The mean repulsion in the lowest ²P° level of Fe²³⁺, from bounds on energies

Fe²³⁺ has three electrons around a clamped point nucleus of charge Z = 26. In the continuum, H = Σᵢ(pᵢ²/2 − 26/rᵢ) + Σᵢ<ⱼ 1/rᵢⱼ hartree. The sector ²P° has spin 1/2, L = 1 and odd parity, with multiplets at E₁ ≤ E₂ ≤ …. Enclose the mean of A = Σᵢ<ⱼ 1/rᵢⱼ in the exact state at E₁.

Bounds are rounded outwards (lower ones down, upper ones up), with the last percentage rounded down. Widths and that percentage come from the printed numbers.

Let E(s) be the lowest ²P° level of H + sA. Using the exact state as a trial function for it gives E(s) ≤ E₁ + s⟨A⟩. So an upper bound on E₁ and a lower bound on E(s) confine ⟨A⟩, from below if s > 0 and from above if s < 0. With 300 Gaussians exp(−Σ aᵢⱼ rᵢ·rⱼ) times one component of a vector u, with u linear in the rᵢ, projected on ²P°, E₁ ≤ −732.59969. That state has ⟨A⟩ = 27.366, which isn't a bound. A separate calculation gives E₁ ≥ −732.601 and E₂ ≥ −692.114.

The free step is s = −1, where the sector begins with 1s²2p at −760.5. It gives ⟨A⟩ ≤ 27.901. For comparison, unscreened orbitals (1s²2p) have, in Slater integrals, F⁰(1s,1s) + 2F⁰(1s,2p) − G¹(1s,2p)/3 = (5/8 + 118/243 − 112/6561)Z ≈ 1.0935Z = 28.431.

Smaller steps need Temple's inequality, and so a lower bound ρ on the second level of H + sA. For s > 0, A ≥ 0 lets ρ stay at −692.114. For s < 0, H + sA = (1 − |s|)H + |s|(H − A), so ρ = −692.114(1 − |s|) − 760.5|s| will do. We reoptimize the Gaussians for each s, and use the form of the inequality that weights the residual by inverse kinetic energy, in ball arithmetic. The sixth column is the width of E(s)'s enclosure divided by the size of s.
s | ρ | E(s) ≤ | E(s) ≥ | ⟨A⟩ | width per step | seconds
−0.3 | −712.630 | −740.85775 | −740.85961 | ≤ 27.534 | 0.0062 | 14
−0.1 | −698.953 | −735.34165 | −735.34314 | ≤ 27.4345 | 0.015 | 14
−0.03 | −694.166 | −733.42115 | −733.42255 | ≤ 27.4287 | 0.047 | 14
−0.01 | −692.798 | −732.87340 | −732.87477 | ≤ 27.508 | 0.14 | 14
0.01 | −692.114 | −732.32609 | −732.32746 | ≥ 27.223 | 0.14 | 13
0.03 | −692.114 | −731.77920 | −731.78059 | ≥ 27.3033 | 0.046 | 14
0.1 | −692.114 | −729.86848 | −729.86995 | ≥ 27.2974 | 0.015 | 14
0.3 | −692.114 | −724.43839 | −724.44012 | ≥ 27.198 | 0.0058 | 14

The best steps are 0.03 and −0.03, so 27.3033 ≤ ⟨A⟩ ≤ 27.4287, a width of 0.46% of 27.366. At s = 0 the same inequality gives E₁ ≥ −732.60105, a width of only 0.0014. The upper bounds at s = 0 and ±0.3 bend as −0.54s², so a step costs about 0.54|s| + 0.0014/|s|. That is least at |s| = 0.051, where the two sides add up to 0.11, against the actual 0.13.

With −732.601 ≤ E₁ ≤ −732.59969, the virial theorem 2E₁ = ⟨A⟩ − 26⟨Σ1/rᵢ⟩ puts ⟨Σ1/rᵢ⟩ in [57.4039, 57.4089], against 58.50 without repulsion. By Jensen's inequality the mean distance between two electrons is at least 3/27.4287 ≥ 0.109, and the trial state's is 0.174. The unscreened 28.431 is at least 3.6% too high.